Onsager's lower bound for Au⁵⁴⁺

Au⁵⁴⁺ (manganese-like gold) has 25 electrons and a fixed nucleus, with H = Σᵢ(−½∇ᵢ² − 79/rᵢ) + W (continuum, nonrelativistic, atomic units), where W sums 1/rᵢⱼ over 300 pairs. Bound its lowest energy E by replacing W with a one-electron potential.

Bounds are rounded outwards (lower ones down, upper ones up). Gaps and percentages come from the printed numbers.

The Hartree–Fock determinant [Ar] 3d⁷ ⁴F gives E ≤ −15375. Its repulsion, 2157, is a spherical Hartree energy of 2375 less X = 218 for exchange and self-interaction. Dropping W leaves hydrogenic shells with 2, 8 and 15 electrons, so E ≥ −79²(2/2 + 8/8 + 15/18) ≥ −17683.

Smear each electron into a unit cloud ∝ exp(−|x − xᵢ|²/s²). By Newton's theorem two clouds repel by at most 1/rᵢⱼ, and the 25 clouds minus any screening charge σ have positive Coulomb energy, a square that we drop. If σ is a sum of Gaussians with charges q and radii a,

W ≥ Σᵢu(rᵢ) − D,  u(r) = Σq erf(r/√(a² + s²))/r − 1/(√(2π)s),  D = ΣΣqq′/√(π(a² + a′²)).

The electrons are now independent, so E is at least the sum of the 25 lowest levels of −½∇² − 79/r + u, less D. One Gaussian, with q = 22.9, a = 0.1 and s = 0.037, makes u = 22.9 erf(r/√0.011369)/r − 1/(0.037√(2π)) and D = 22.9²/(0.1√(2π)) ≤ 2092.10. Sturm counts bound the levels from below, per electron: 1s² −2892.27, 2s² −587.05, 2p⁶ −577.40, 3s² −226.97, 3p⁶ −219.94, 3d⁷ −203.49, so E ≥ −13621.05 − 2092.10 ≥ −15714.

Mean radii run from 0.019 to 0.20, so let each electron take, at each r, the allowed s that makes u largest. Each row refits the parameters (the first four rows start from the later ones), and its gap is measured from −15375.

Gaussians in σ | total charge | allowed widths | E ≥ | gap | gap/X | seconds
1 | 22.9 | 0.037 | −15714 | 339 | 1.56 | 0.5
3 | 25 | 0.033 | −15674 | 299 | 1.37 | 0.4
3 | 25.05 | 0.022, 0.056 | −15606 | 231 | 1.06 | 0.4
3 | 24.9 | 0.018, 0.032, 0.063 | −15591 | 216 | 0.991 | 0.5
1 | 22.2 | all | −15653 | 278 | 1.28 | 0.4
2 | 24.6 | all | −15578 | 203 | 0.931 | 0.4
3 | 24.9 | all | −15574 | 199 | 0.913 | 1

Of the first row's gap, more Gaussians alone remove 12%, free widths alone 18%, and both 41%.

With the single width 0.033, (q, a) = (1.2, 0.035), (6.4, 0.057), (17.4, 0.15) gives D ≤ 2173.92 and, per electron, the lower bounds 1s² −2873.29, 2s² −583.90, 2p⁶ −571.52, 3s² −223.00, 3p⁶ −216.21, 3d⁷ −201.83, so E ≥ −13499.57 − 2173.92 ≥ −15674.

The last row's (q, a) = (1.8, 0.019), (7.1, 0.058), (16, 0.16) gives D ≤ 2244.24 (the unrounded sum of self-energies near 68.0, 347, 638 and cross terms near 236, 202, 753). At a few radii, with one term for each Gaussian and the smeared electron's self-energy last, adding the terms as rounded:

r | best s | u(r) | screened charge 79 − ru
0.01 | 0.013 | 83 + 134 + 112 − 31 = 298 | 76.0
0.02 | 0.015 | 68 + 129 + 112 − 27 = 282 | 73.4
0.05 | 0.025 | 35.1 + 104.7 + 108.0 − 16.0 = 231.8 | 67.4
0.1 | 0.041 | 18.0 + 67.7 + 97.3 − 9.7 = 173.3 | 61.7
0.2 | 0.073 | 9.0 + 35.4 + 71.4 − 5.5 = 110.3 | 56.9
0.5 | 0.22 | 3.60 + 14.17 + 31.70 − 1.81 = 47.66 | 55.2

Its lowest levels, beside those of the bare nucleus:

subshell | electrons | −79²/2n² | level ≥ | running sum
1s | 2 | −3121 | −2837.55 | −5675.10
2s | 2 | −780 | −579.26 | −6833.62
2p | 6 | −780 | −564.27 | −10219.24
3s | 2 | −347 | −218.90 | −10657.04
3p | 6 | −347 | −212.14 | −11929.88
3d | 7 | −347 | −199.85 | −13328.83

So E ≥ −13328.83 − 2244.24 ≥ −15574, and the gap of 199 is 1.3% of the upper bound's size and 9.2% of the repulsion. Deleting each Gaussian in turn, without refitting, costs 64, 372 and 653.

Evaluating each step in the determinant splits the gap (uncertified):

source | first row | last row
smearing | 172.3 | 89.4
square: clouds about their spherical mean | 126.0 | 107.0
square: that mean minus σ | 35.4 | 0.2
the rest: orbital relaxation, mesh and rounding | 5.3 | 2.4

The hole energy, u minus the potential of σ, stands in for exchange. Per electron:

orbital | ⟨r⟩ | s there | exchange | hole energy | ratio
1s | 0.019 | 0.015 | −27.6 | −41.7 | 1.5
2s | 0.080 | 0.034 | −11.0 | −19.2 | 1.7
2p | 0.068 | 0.030 | −10.9 | −21.5 | 2.0
3s | 0.20 | 0.073 | −5.15 | −9.54 | 1.9
3p | 0.19 | 0.070 | −4.93 | −10.1 | 2.0
3d | 0.16 | 0.060 | −5.07 | −10.8 | 2.1

Summed over the determinant's electrons, hole energies overshoot exchange by 28, 80 and 80 in shells n = 1, 2 and 3. The gap is 1.0 times the 3d orbital's binding energy, 196.